The anatomy of a DQG certificate for disilylacetylene (H₃SiCCSiH₃), (10e, 10o)

The model geometry is D3d, with these bond lengths in Å: Si1–C1, Si2–C2 1.85; C1–C2 1.21; Si1–H1, Si1–H2, Si1–H3, Si2–H4, Si2–H5, Si2–H6 1.46. Angles: Si1–C1–C2 180°, C1–C2–Si2 180°, H1–Si1–C1 108°. Dihedrals: H1–Si1–Si2–H4 180°, H2–Si1–Si2–H4 −60°. H is the Coulomb Hamiltonian of 10 electrons in the 10 natural orbitals of a ¹Ag CASSCF/cc-pVDZ solution, with 18 inner orbitals (7 ag, 2 bg, 2 au, 7 bu) kept full. This finite model is defined by its integrals in double precision, and its lower bounds say nothing about the continuum.

Orbitals (C2h labels; main atomic weights):
1 (ag): σ(C1–C2); C 2s 71%, C 2p 20%
2 (ag): σ(Si–C, C–C); C 2p 62%, Si 3p 25%
3 (bu): σ(Si–C); C 2p 38%, C 2s 30%, Si 3p 26%
4 (au), 5 (bu): π(C1–C2); C 2p 98%
6 (ag), 7 (bg): π*(C1–C2); C 2p 99%
8 (bu): σ*(Si–C, C–C); C 2s 63%, Si 3p 19%
9 (ag): σ*(Si–C); Si 3p 37%, C 2s 21%, Si 3s 18%
10 (bu): σ*(Si–C, C–C); C 2p 53%, Si 3p 22%

The determinant Φ with occupations |2222200000⟩ lies at −657.0412 hartree. E is H's lowest singlet eigenvalue, in millihartree (mEh) from there, and −E will be called the correlation energy. Which spin and symmetry blocks of the D, Q and G conditions carry the lower bound, and which squares hold its slack?

Energy bounds are rounded outwards (lower ones down, upper ones up). The gaps and percentages that follow come from the printed numbers, except the channels' shares in Φ and Ψ, which are rounded to add up to 100%.

⟨H⟩ is linear in the one- and two-electron density matrices (the moments), so its minimum under conditions that every state obeys is a lower bound, here certified in interval arithmetic. The minimizing moments are called the optimum. With annihilators a, occupations n = a†a and their total N, ⟨B†B⟩ ≥ 0 for any linear combination B of monomials aa (D), a†a† (Q) or a†a (G). The moments are spin-invariant, and obey the sum rules ⟨X(N − 10)⟩ = ⟨XS_z⟩ = 0 for X = 1 or a†a. So the 10 electrons form 15 singlet and 30 triplet pairs, as do the 10 holes. The singlet operators are P(p,q) = (a_p↑a_q↓ + a_q↑a_p↓)/√2, P(p,p) = a_p↑a_p↓ and C(p,q) = (a†_p↑a_q↑ + a†_p↓a_q↓)/√2, and the triplets are represented by R(p,q) = a_p↑a_q↑ and M(p,q) = a†_p↑a_q↓. Each condition thus splits into a singlet and a triplet channel, which are matrices with a row for each operator.

Full CI (5,048 ¹Ag functions) gives a state Ψ with the leading weights |2222200000⟩ 0.915, |2221111000⟩ 0.017, |2222020000⟩ 0.014, |2220202000⟩ 0.014, |1222110100⟩ 0.0042, |1221201100⟩ 0.0042 and occupations 1.984, 1.980, 1.979, 1.939, 1.939, 0.063, 0.063, 0.021, 0.019, 0.014. Ψ proves E ≤ −144.2 and is numerically exact, so a lower bound's gap to that is its own slack. DQG gives E ≥ −167.9 in 0.9 s, a gap of 23.7 mEh, or 16% of the correlation energy.

The multipliers found write H − L = Σ w B†B, with L the bound and w ≥ 0 in mEh, up to the sum rules and the spin average. So in Φ the squares add up to −L = 167.9 mEh. These are the largest, with the leading terms of each normalized B (all such details are uncertified).
block | terms of B that annihilate Φ | its other terms | w | ⟨B†B⟩ in Φ | product
G singlet Bu | 0.39 C(1,8) + 0.37 C(2,10) − 0.36 C(4,7) + … | −0.15 C(6,5) − 0.15 C(7,4) + 0.07 C(10,2) + 0.06 C(8,1) + 0.05 C(9,3) + … | 1762 | 0.054 | 95.1
G triplet Bu | 0.71 M(1,8) + 0.35 M(1,10) + 0.30 M(3,9) + … | 0.09 M(6,5) + 0.09 M(7,4) − 0.04 M(8,1) − 0.03 M(10,2) − 0.03 M(10,1) + … | 647 | 0.021 | 13.6
Q singlet Ag | 0.70 P†(3,3) + 0.48 P†(2,2) + 0.33 P†(1,1) + … | 0.09 P†(6,6) + 0.09 P†(7,7) + 0.05 P†(9,9) + 0.05 P†(8,8) + 0.04 P†(10,10) + … | 411 | 0.024 | 9.86
G singlet Ag | 0.53 C(2,9) + 0.41 C(3,10) + 0.38 C(8,10) + … | 0.18 C(1,1) − 0.17 C(3,3) + 0.07 C(9,2) − 0.07 C(2,2) − 0.05 C(8,3) + … | 807 | 0.0097 | 7.83
That is 75% of the sum.

In Ψ they add up to the gap, and the bound would be exact if every B annihilated Ψ. These are the largest there.
block | terms of B that annihilate Φ | its other terms | w | ⟨B†B⟩ in Ψ | product
G singlet Bu | 0.39 C(1,8) + 0.37 C(2,10) − 0.36 C(4,7) + … | −0.15 C(6,5) − 0.15 C(7,4) + 0.07 C(10,2) + 0.06 C(8,1) + 0.05 C(9,3) + … | 1762 | 0.00094 | 1.66
G singlet Ag | 0.64 C(5,8) − 0.64 C(1,6) + 0.32 C(5,10) + … | −0.05 C(6,1) + 0.05 C(8,5) + 0.04 C(6,2) + … | 426 | 0.0030 | 1.28
G singlet Bg | 0.64 C(4,8) − 0.64 C(1,7) + 0.32 C(4,10) + … | −0.05 C(7,1) + 0.05 C(8,4) + 0.04 C(7,2) + … | 426 | 0.0030 | 1.28
G triplet Ag | 0.60 M(8,10) + 0.44 M(1,2) + 0.32 M(10,8) + … | none above 0.01 | 424 | 0.0025 | 1.06
That is 22% of the sum.

Each channel's share of those two sums, over all its squares before rounding, and the bound without it:
channel | rows | in Φ | in Ψ | E ≥ without it | factor on the gap
D singlet | 55 | 4% | 5% | −173.1 | ×1.22
D triplet | 45 | < 1% | 2% | −169.0 | ×1.05
Q singlet | 55 | 9% | 8% | −178.5 | ×1.45
Q triplet | 45 | < 1% | 5% | −168.8 | ×1.04
G singlet | 100 | 73% | 59% | −1681 | ×64.8
G triplet | 100 | 14% | 21% | −183.1 | ×1.64

Without the G singlet, the optimum violates G, for example on orbitals 4, 5 [π(C1–C2)] and 6, 7 [π*(C1–C2)]. Take B₁ = a†₇↑a₄↑, B₂ = a†₅↑a₆↑ and B₃ = a†₅↓a₆↓.
rounded mean of | Ψ | optimum
B₁†B₁ = n₄↑(1−n₇↑) = n₄↑ − n₄↑n₇↑ | 0.966 | 0.583
B₂†B₂ = (1−n₅↑)n₆↑ = n₆↑ − n₅↑n₆↑ | 0.028 | 0.210
B₃†B₃ = (1−n₅↓)n₆↓ = n₆↓ − n₅↓n₆↓ | 0.028 | 0.210
B₁†B₂ = a†₄↑a₇↑a†₅↑a₆↑ = −a†₄↑a†₅↑a₇↑a₆↑ | −0.045 | −0.422
B₁†B₃ = a†₄↑a₇↑a†₅↓a₆↓ = −a†₄↑a†₅↓a₇↑a₆↓ | −0.078 | −0.430
B₂†B₃ = a†₆↑a₅↑a†₅↓a₆↓ = −a†₅↓a†₆↑a₆↓a₅↑ | 0.009 | −0.048
For B = B₁ + B₂ + B₃, the last column gives ⟨B†B⟩ = 0.583 + 0.210 + 0.210 − 2×0.422 − 2×0.430 − 2×0.048 = −0.797, against 0.794 in Ψ.

Without the G triplet, the optimum violates G, for example on orbitals 2 [σ(Si–C, C–C)] and 3 [σ(Si–C)]. Take B₁ = a†₃↑a₂↓ and B₂ = a†₂↑a₃↓.
rounded mean of | Ψ | optimum
B₁†B₁ = n₂↓(1−n₃↑) = n₂↓ − n₂↓n₃↑ | 0.0075 | 0.0047
B₂†B₂ = (1−n₂↑)n₃↓ = n₃↓ − n₂↑n₃↓ | 0.0072 | 0.0019
B₁†B₂ = a†₂↓a₃↑a†₂↑a₃↓ = −a†₂↑a†₂↓a₃↓a₃↑ | −0.0032 | −0.0058
In the last column the cross term's size exceeds the Cauchy–Schwarz limit √(0.0047×0.0019) = 0.0030. For B = B₁ + B₂, ⟨B†B⟩ = 0.0047 + 0.0019 − 2×0.0058 = −0.0050, against 0.0083 in Ψ.

Without the Q singlet, the optimum violates Q, for example on orbitals 3 [σ(Si–C)], 4 [π(C1–C2)] and 7 [π*(C1–C2)]. Take B₁ = a†₇↑a†₇↓, B₂ = a†₄↑a†₄↓ and B₃ = a†₃↑a†₃↓.
rounded mean of | Ψ | optimum
B₁†B₁ = (1−n₇↑)(1−n₇↓) = 1 − n₇↑ − n₇↓ + n₇↑n₇↓ | 0.955 | 0.954
B₂†B₂ = (1−n₄↑)(1−n₄↓) = 1 − n₄↑ − n₄↓ + n₄↑n₄↓ | 0.017 | 0.018
B₃†B₃ = (1−n₃↑)(1−n₃↓) = 1 − n₃↑ − n₃↓ + n₃↑n₃↓ | 0.004 | 0.006
B₁†B₂ = a₇↓a₇↑a†₄↑a†₄↓ = a†₄↑a†₄↓a₇↓a₇↑ | −0.122 | −0.137
B₁†B₃ = a₇↓a₇↑a†₃↑a†₃↓ = a†₃↑a†₃↓a₇↓a₇↑ | −0.028 | −0.091
B₂†B₃ = a₄↓a₄↑a†₃↑a†₃↓ = a†₃↑a†₃↓a₄↓a₄↑ | 0.004 | −0.004
For B = B₁ + 3B₂ + 3B₃, the last column gives ⟨B†B⟩ = 0.954 + 9×0.018 + 9×0.006 − 6×0.137 − 6×0.091 − 18×0.004 = −0.270, against 0.316 in Ψ.

Without the D singlet, the optimum violates D, for example on orbitals 4 [π(C1–C2)], 7 [π*(C1–C2)] and 10 [σ*(Si–C, C–C)]. Take B₁ = a₄↓a₄↑, B₂ = a₇↓a₇↑ and B₃ = a₁₀↓a₁₀↑.
rounded mean of | Ψ | optimum
B₁†B₁ = n₄↑n₄↓ | 0.956 | 0.950
B₂†B₂ = n₇↑n₇↓ | 0.018 | 0.018
B₃†B₃ = n₁₀↑n₁₀↓ | 0.001 | 0.001
B₁†B₂ = a†₄↑a†₄↓a₇↓a₇↑ | −0.122 | −0.131
B₁†B₃ = a†₄↑a†₄↓a₁₀↓a₁₀↑ | −0.003 | −0.026
B₂†B₃ = a†₇↑a†₇↓a₁₀↓a₁₀↑ | 0.001 | −0.006
For B = B₁ + 4B₂ + 4B₃, the last column gives ⟨B†B⟩ = 0.950 + 16×0.018 + 16×0.001 − 8×0.131 − 8×0.026 − 32×0.006 = −0.194, against 0.292 in Ψ.

Without the D triplet, the optimum violates D, for example on orbitals 2 [σ(Si–C, C–C)], 3 [σ(Si–C)], 9 [σ*(Si–C)] and 10 [σ*(Si–C, C–C)]. Take B₁ = a₁₀↑a₃↑ and B₂ = a₉↑a₂↑.
rounded mean of | Ψ | optimum
B₁†B₁ = n₃↑n₁₀↑ | 0.0051 | 0.0025
B₂†B₂ = n₂↑n₉↑ | 0.0052 | 0.0023
B₁†B₂ = a†₃↑a†₁₀↑a₉↑a₂↑ | −0.0041 | −0.0045
In the last column the cross term's size exceeds the Cauchy–Schwarz limit √(0.0025×0.0023) = 0.0024. For B = B₁ + B₂, ⟨B†B⟩ = 0.0025 + 0.0023 − 2×0.0045 = −0.0042, against 0.0021 in Ψ.

Dropping a single symmetry block of G gives these lower bounds, and factors on the gap.
symmetry | rows | singlet | triplet
Ag | 34 | −204.5 (×2.54) | −171.5 (×1.15)
Bg | 16 | −178.8 (×1.46) | −168.2 (×1.01)
Au | 16 | −175.9 (×1.34) | −168.2 (×1.01)
Bu | 34 | −1646 (×63.4) | −181.0 (×1.55)